A biaxial molecular magnet of spin 9/2 in a tilted field: bounds from sums of squares

A giant spin has the anisotropy D S_z² + E′(S_x² − S_y²), with D = −1 and E′ = 0.3, so that z is its easy axis and x its hard one. The Zeeman field is (5, 0, 1). On the 10 states of S = 9/2, with [S_x, S_y] = iS_z,
H = 0.3 S_x² − 0.3 S_y² − S_z² − 5 S_x − S_z.
Bound the lowest eigenvalue E.

Bounds are rounded outwards (lower ones down, upper ones up). Gaps and percentages come from the printed numbers, unless stated otherwise.

A coherent state along the unit vector n has ⟨S_x²⟩ = 18 n_x² + 2.25, so ⟨H⟩ = 5.4 n_x² − 5.4 n_y² − 18 n_z² − 22.5 n_x − 4.5 n_z − 2.25. At n = (0.434, 0, √0.811644), E ≤ −29.6615. At the unrounded minimum the curvatures of ⟨H⟩/S are 6.7102 and 9.5477, so harmonic fluctuations would lower its −29.66158 by (√9.5477 − √6.7102)²/4, to −29.72396 (uncertified). With m the projection on the unrounded best n, the states m = 7/2 and 5/2 lie 8.13 and 15.0 above m = 9/2, and |⟨9/2|H|5/2⟩| ≈ 1.06. Mixing m ≥ 5/2 gives E ≤ −29.73930 and m ≥ 1/2 gives E ≤ −29.74438.

Berezin–Lieb. H is an integral over coherent-state projectors, which resolve the identity, of a function found by S_x → 5.5 n_x and S_x² → 5.5·6 n_x² − 2.75. So E is at least that function's minimum on the sphere. The function is 9.9 n_x² − 9.9 n_y² − 33 n_z² − 27.5 n_x − 5.5 n_z + 2.75. Adding 35.871 (n² − 1) and completing squares, E ≥ 2.75 − 35.871 − 13.75²/45.771 − 2.75²/2.871 ≥ −39.8858.

Real squares. Adding 1.108 times the Casimir S_x² + S_y² + S_z² = 24.75 gives H + 27.423 = 1.408 S_x² + 0.808 S_y² + 0.108 S_z² − 5 S_x − S_z. Completing each square, E ≥ −27.423 − 2.5²/1.408 − 0.5²/0.108 ≥ −34.1768. Equality would need the sharp values S_x ≈ 1.78, S_y = 0 and S_z ≈ 4.63, against ΔS_x ΔS_y ≥ |⟨S_z⟩|/2 ≈ 2.315.

Complex squares are positive too, and bring in the commutators:
A = 1.3051 S_x + 0.9588 iS_y − 2.49905, A†A = 1.70328601 S_x² + 0.91929744 S_y² − 6.52302031 S_x − 1.25132988 S_z + 6.2452509025,
B = 0.0051 S_z − 0.0019 iS_y − 0.0206, B†B = 0.00000361 S_y² + 0.00002601 S_z² − 0.00000969 S_x − 0.00021012 S_z + 0.00042436.
With 1.0051 times the Casimir,
H + 24.876225 = 1.3051 S_x² + 0.7051 S_y² + 0.0051 S_z² − 5 S_x − S_z = A†A/1.3051 + B†B/0.0051 + r S_y² − 2.49905²/1.3051 − 0.0206²/0.0051,
where r = 0.7051 − 0.9588²/1.3051 − 0.0019²/0.0051 ≈ 3.7×10⁻⁶ > 0. So E ≥ −24.876225 − 2.49905²/1.3051 − 0.0206²/0.0051 ≥ −29.74470.

Diagonalization gives E ≤ −29.744510, which is about 0.0829 below the best coherent state's −29.66158. Gaps are shares of that 0.0829. The ground state's unrounded moments give ⟨A†A/1.3051⟩ ≈ 1.1×10⁻⁶, ⟨B†B/0.0051⟩ ≈ 0.00018 and ⟨r S_y²⟩ ≈ 1.0×10⁻⁵. The harmonic estimate is too high by 25%. The best sums of squares of polynomials of degree d in the spin give these bounds, beside the (uncertified) moments of their dual solutions. Each row has its own certificate, which isn't printed, so d = 1 can beat the rounded squares above.
d | operators | E ≥ | gap | ⟨S_x²⟩ | ⟨S_y²⟩ | ⟨S_z²⟩ | ⟨S_x⟩ | ⟨S_z⟩ | time
1 | 4 | −29.744677 | 0.20% | 5.16 | 2.76 | 16.83 | 1.91 | 4.06 | 20 ms
2 | 9 | −29.744511 | 0.0012% | 5.16 | 2.76 | 16.83 | 1.91 | 4.06 | 60 ms
exact | – | −29.744511 | – | 5.16 | 2.76 | 16.83 | 1.91 | 4.06 | –

For other spins, with the linear terms multiplied by S/4.5, the energy, that scale and each method's gap are below. The row S = 9/2 uses the figures above, and the others unrounded ones.
S | E ≤ | scale | Berezin–Lieb | real squares | d = 1 | d = 2
2 | −6.0534 | 0.0364 | 13885% | 5277% | 2410% | 0.32%
9/2 | −29.7445 | 0.0829 | 12233% | 5347% | 0.20% | 0.0012%
9 | −117.7729 | 0.173 | 11156% | 5179% | 0.95% | ≤0.01%
18 | −468.8214 | 0.352 | 10650% | 5103% | 0.64% | ≤0.01%